How much do the electrons of Md⁴⁴⁺ repel?

The mendelevium ion Md⁴⁴⁺ has 57 electrons and a fixed nucleus, with H = Σᵢ(−½∇ᵢ² − 101/rᵢ) + W (continuum, nonrelativistic, atomic units), where W sums 1/rᵢⱼ over 1596 pairs. Bound ⟨W⟩ and ⟨Σ1/rᵢ⟩ in an exact ground state, of energy E.

Bounds are rounded outwards (lower ones down, upper ones up). The gap and percentages come from the printed numbers.

The Hartree–Fock determinant [Kr] 4d¹⁰ 4f¹¹ ⁴I° gives E ≤ −30937. So for any number t, a lower bound L on H + tW gives, in the ground state, t⟨W⟩ ≥ L − E ≥ L + 30937. Smearing the 57 electrons to Gaussians of width s lowers their repulsion, and their difference from a screening charge (charges q shaped like exp(−r²/a²)) has a positive Coulomb energy. Dropping that square gives Onsager's inequality W ≥ Σᵢu(rᵢ) − D, with u(r) = maxₛ[Σq erf(r/√(a² + s²))/r − 1/(√(2π)s)] and D = ΣΣqq′/√(π(a² + a′²)). That leaves independent electrons, whose lowest levels we add up. At t = 0, (q, a) = (1.6, 0.014), (5.8, 0.04), (15.4, 0.1), (34, 0.25) gives D ≤ 7975.81 (the unrounded sum of self-energies near 72.9, 336, 946, 1845 and cross terms near 247, 275, 245, 936, 879, 2194). At a few radii, with one term for each Gaussian and the smeared electron's self-energy last, adding the terms as rounded:

r | best s | u(r) | screened charge 101 − ru
0.01 | 0.010 | 94 + 156 + 172 + 153 − 40 = 535 | 95.7
0.02 | 0.013 | 69 + 145 + 170 + 153 − 31 = 506 | 90.9
0.05 | 0.022 | 31.8 + 101.9 + 157.1 + 150.9 − 18.1 = 423.6 | 79.8
0.1 | 0.035 | 16.0 + 57.5 + 126.0 + 144.4 − 11.4 = 332.5 | 67.8
0.2 | 0.060 | 8.0 + 29.0 + 75.8 + 123.9 − 6.6 = 230.1 | 55.0
0.5 | 0.16 | 3.20 + 11.60 + 30.79 + 66.83 − 2.49 = 109.93 | 46.0

Lower bounds on the filled levels of −½∇² − 101/r + u are 1s² −4580.17, 2s² −868.91, 2p⁶ −847.45, 3s² −274.28, 3p⁶ −263.26, 3d¹⁰ −242.21, 4s² −115.62, 4p⁶ −110.26, 4d¹⁰ −100.15, 4f¹¹ −86.26, so E ≥ −23376.24 − 7975.81 ≥ −31353. That gap, 416 or 1.3% of the upper bound's size, gets divided by t, so t can't be small, while a large t distorts the atom.

The ground state's kinetic energy is |E| (virial theorem), so rescaling it gives the sharper 2|E| − t⟨W⟩ ≤ 2√(|E||L|). As |E| − √(|E||L|) grows with |E| here, 30937 may stand for |E|. The table shows both versions.

t | L | ⟨W⟩, plain | ⟨W⟩, rescaled
−1 | −39848 | ≤ 8911 | ≤ 8348
−0.95 | −39374 | ≤ 8882 | ≤ 8347
−0.7 | −37079 | ≤ 8775 | ≤ 8378
−0.5 | −35336 | ≤ 8798 | ≤ 8506
−0.3 | −33677 | ≤ 9134 | ≤ 8940
−0.15 | −32490 | ≤ 10354 | ≤ 10227
0.1 | −30623 | ≥ 3140 | ≥ 3148
0.2 | −29916 | ≥ 5105 | ≥ 5147
0.3 | −29233 | ≥ 5680 | ≥ 5760
0.5 | −27943 | ≥ 5988 | ≥ 6140
0.7 | −26784 | ≥ 5932 | ≥ 6146
1 | −25286 | ≥ 5651 | ≥ 5935

At t = −0.95, with u and D multiplied by 0.05, (q, a) = (1.7, 0.014), (6.2, 0.04), (16.6, 0.092), (32.8, 0.19) gives 0.05D ≤ 506.13 (the unrounded sum of self-energies near 4.12, 19.2, 59.7, 113 and cross terms near 14.0, 17.1, 16.5, 57.9, 59.1, 146) and, per electron, the lower bounds 1s² −5070.24, 2s² −1251.33, 2p⁶ −1250.04, 3s² −549.60, 3p⁶ −548.84, 3d¹⁰ −547.44, 4s² −306.81, 4p⁶ −306.37, 4d¹⁰ −305.58, 4f¹¹ −304.53, so H + tW ≥ −38867.49 − 506.13 ≥ −39374. Hence ⟨W⟩ ≤ 2(30937 − √(30937 × 39374))/(−0.95) ≤ 8347.

At t = 0.7, with u and D multiplied by 1.7, (q, a) = (2.8, 0.018), (10.5, 0.063), (19.1, 0.17), (23.4, 0.5) gives 1.7D ≤ 10072.98 (the unrounded sum of self-energies near 295, 1187, 1455, 743 and cross terms near 861, 600, 251, 2122, 935, 1623) and, per electron, the lower bounds 1s² −4333.23, 2s² −688.87, 2p⁶ −656.21, 3s² −153.95, 3p⁶ −139.12, 3d¹⁰ −110.66, 4s² −33.96, 4p⁶ −28.17, 4d¹⁰ −17.70, 5s² −7.60, 5p⁶ −6.00, 4f³ −5.06, so H + tW ≥ −16711.00 − 10072.98 ≥ −26784. Hence ⟨W⟩ ≥ 2(30937 − √(30937 × 26784))/0.7 ≥ 6146.

So 6146 ≤ ⟨W⟩ ≤ 8347, around the determinant's 7727. The width is 28% of that value and 5.3 times the energy gap, and rescaling removed 21% of the plain interval. The virial theorem also gives 101⟨Σ1/rᵢ⟩ = ⟨W⟩ + 2|E|, so ⟨Σ1/rᵢ⟩ is between (6146 + 61874)/101 ≥ 673 and (8347 + 62706)/101 ≤ 704. The determinant has 2 × 100.4 + 2 × 23.9 + 6 × 24.0 + 2 × 9.6 + 6 × 9.5 + 10 × 9.5 + 2 × 4.5 + 6 × 4.5 + 10 × 4.4 + 11 × 4.2 ≈ 690, subshell by subshell. The ratio of repulsion to nuclear attraction, ⟨W⟩/(⟨W⟩ + 2|E|), lies between 0.089 and 0.119.